Casimir bounds for Fe₇ as a 7-site fragment of the face-centred cubic lattice

All 7 sites are Fe³⁺ (s = 5/2). H = Σ J Sᵢ·Sⱼ over 12 bonds (model values, cm⁻¹):
J = 20 on 1–2, 1–3, 1–4, 1–5, 2–4, 2–5, 2–6, 3–4, 4–5, 5–6, 5–7, 6–7
Bound E₀, the lowest of its 279,936 energies, by splitting H into solvable pieces.

Bounds are rounded outwards (lower ones down, upper ones up). Gaps, the slack and its shares come from the printed numbers.

If H is a sum of pieces, E₀ is at least the sum of their lowest eigenvalues. S(A) sums the spins on the sites A, so S(A)² = Σ s(s+1) + 2Σ Sᵢ·Sⱼ. Two such spins of sizes a and b, coupled to c (written a ⊗ b → c), have S(A)·S(B) = [c(c+1) − a(a+1) − b(b+1)]/2. Images are under (1 4).

Minimizing each bond, E₀ ≥ −12×20×(5/2)×(5/2 + 1) = −2100. That would need S₅·S(1,2,4,6,7) = −5×8.75 = −43.75, below its minimum −33.75.

A star is a site with some of its neighbours. A linear program shares the couplings among stars:
  10 S₅·S(1,2,4,6,7) ≥ −10×(5/2)×(25/2 + 1) = −337.5
  10 S₁·S(2,3,4,5) ≥ −10×(5/2)×(10 + 1) = −275; likewise S₄·S(1,2,3,5)
  10 S₂·S(1,4,5,6) ≥ −10×(5/2)×(10 + 1) = −275
  10 S₆·S(2,5,7) ≥ −10×(5/2)×(15/2 + 1) = −212.5
  10 S₃·S(1,4) ≥ −10×(5/2)×(5 + 1) = −150
  10 S₇·S(5,6) ≥ −10×(5/2)×(5 + 1) = −150
Pairs in several pieces get their full J: 2×10 = 20 on 1–2, 1–3, 1–4, 1–5, 2–5, 2–6, 5–6, 5–7, 6–7 (and pairs equivalent by symmetry). So E₀ ≥ −337.5 − 2×275 − 275 − 212.5 − 150 − 150 = −1675. No weights do better: ⟨Sᵢ·Sⱼ⟩ = −6.25 on 1–2, 1–5, 2–4, 2–5, 4–5, 5–6, 6–7; −7.5 on 1–3, 1–4, 3–4; −8.75 on 2–6, 5–7 obeys all such inequalities at this energy. But it makes S(1,2,4,5)² = 35 + 2×(−5×6.25 − 7.5) = −42.5, below its minimum 0.

Adding triangles and tetrahedra:
  10 S(1,2,4,5)² ≥ 0
  20 S₃·S(1,4) ≥ −20×(5/2)×(5 + 1) = −300
  10 S(5,6,7)² ≥ 10×(1/2)×(3/2) = 7.5
  20 S₂·S₆ ≥ −20×(5/2)×(5/2 + 1) = −175
Subtract the squares' s(s+1) terms, 70×8.75 = 612.5. So E₀ ≥ −300 + 7.5 − 175 − 612.5 = −1080. Bicliques such as S(1,4)·S(2,3,5) gain nothing.

S(A)², S(B)² and S(A)·S(B) commute, so mixed pieces are solvable too, bonded or not:
  10 S₁·S(2,3,4,5) + (5/2) S(2,3,4,5)² is least at 5/2 ⊗ 5 → 5/2: 10×(−15) + (5/2)×30 = −75 [2 images]
  5 S₁·S(2,3,5) + (33/40) S(2,3,5)² is least at 5/2 ⊗ 15/2 → 5: 5×(−85/4) + (33/40)×(255/4) = −1717/32 [2 images]
  20 S₆·S(2,5,7) + (91/20) S(2,5,7)² is least at 5/2 ⊗ 9/2 → 2: 20×(−55/4) + (91/20)×(99/4) = −12991/80
  −(91/10) S₂·S(5,7) + (109/20) S(5,7)² is least at 5/2 ⊗ 2 → 9/2: −(91/10)×5 + (109/20)×6 = −64/5
  −(133/10) S₃·S(2,5) + (67/20) S(2,5)² is least at 5/2 ⊗ 4 → 13/2: −(133/10)×10 + (67/20)×20 = −66
Pairs in several pieces get their full J: 10 + 2×5 = 20 on 1–2, 1–3, 1–5; 2×10 = 20 on 1–4; 2×5 + 2×33/20 − 133/10 = 0 on 2–3, 3–5; 91/10 + 67/10 + 2×5 + 2×33/20 − 91/10 = 20 on 2–5; 91/10 − 91/10 = 0 on 2–7; 109/10 + 91/10 = 20 on 5–7 (and pairs equivalent by symmetry). Subtract the squares' s(s+1) terms, (281/5)×(35/4) = 1967/4. So E₀ ≥ −2×75 − 2×1717/32 − 12991/80 − 64/5 − 66 − 1967/4 = −3961/4.

Any state's mean energy bounds E₀ from above. A collinear state with 2, 3, 5 down frustrates 1–4, 2–5, 6–7 and gives −9×125 + 3×125 = −750. In a coupled state Sᵢ acts as gᵢS(A) (projection theorem), with g = 1 at first. Joining A to B adds the energy K times the product S(A)·S(B), where K = Σ J gᵢgⱼ over the bonds between them:
  Align S(1,4) to 5: g = 1/2, inner bonds 20×6.25 = 125.
  Align S(2,3,5) to 15/2: g = 1/3, inner bonds 20×6.25 = 125.
  S(1,4) with S(2,3,5), 5 ⊗ 15/2 → 5/2: product (8.75 − 30 − 63.75)/2 = −42.5, K = 6×20×(1/3)×(1/2) = 20, energy −850; g scales by (30 − 42.5)/8.75 = −10/7 and 17/7.
  S(1…5) with S₆, 5/2 ⊗ 5/2 → 1: product (2 − 8.75 − 8.75)/2 = −7.75, K = 2×20×(17/21) = 680/21, energy −5270/21; g scales by 1/2 and 1/2.
  S(1…6) with S₇, 1 ⊗ 5/2 → 3/2: product (3.75 − 2 − 8.75)/2 = −3.5, K = 20×(17/42) + 20×(1/2) = 380/21, energy −190/3.
So E₀ ≤ 2×125 − 850 − 5270/21 − 190/3 = −6400/7, with S = 3/2.

method | certified E₀ | relative gap to −961.77
12 bonds | ≥ −2100.00 | 118%
+ 65 stars | ≥ −1675.00 | 74%
+ 8 triangles and tetrahedra | ≥ −1080.00 | 12%
+ 10 bicliques | ≥ −1080.00 | 12%
7 pieces as above | ≥ −990.25 | 3.0%
best mixed pieces found (0.1 s) | ≥ −990.01 | 2.9%
SDP, ⟨O†O⟩ ≥ 0 for O linear in the spins (16 moments, <0.1 s) | ≥ −1133.27 | 18%
SDP, O quadratic (167 moments, <0.1 s) | ≥ −968.77 | 0.73%
collinear | ≤ −750.00 | 22%
coupled | ≤ −914.28 | 4.9%
matrix-product state (28 multiplets kept, S = 1/2, 2 s) | ≤ −961.77 | 0

Uncertified ⟨Sᵢ·Sⱼ⟩, averaged over images, in the matrix-product state (coupled state in brackets): −6.48 (−7.08) on 1–2, −7.29 (−7.08) on 1–3, 6.25 (6.25) on 1–4, −5.99 (−7.08) on 1–5, 3.77 (6.25) on 2–5, −7.00 (−6.27) on 2–6, −2.86 (−6.27) on 5–6, −4.08 (−1.42) on 5–7, −4.64 (−1.75) on 6–7. The last split's slack, −961.77 + 990.25 = 28.48, divides among its pieces by how far their means in that state (from unrounded correlations) exceed their minima:
piece | mean | minimum | share with images
20 S₆·S(2,5,7) + 4.55 S(2,5,7)² | −151.9 | −162.3875 | 37%
−9.1 S₂·S(5,7) + 5.45 S(5,7)² | −4.9 | −12.8 | 28%
10 S₁·S(2,3,4,5) + 2.5 S(2,3,4,5)² | −72.4 | −75 | 18%
−13.3 S₃·S(2,5) + 3.35 S(2,5)² | −63.0 | −66 | 11%
5 S₁·S(2,3,5) + 0.825 S(2,3,5)² | −52.73 | −1717/32 | 7%
Rounding makes the shares total 101%.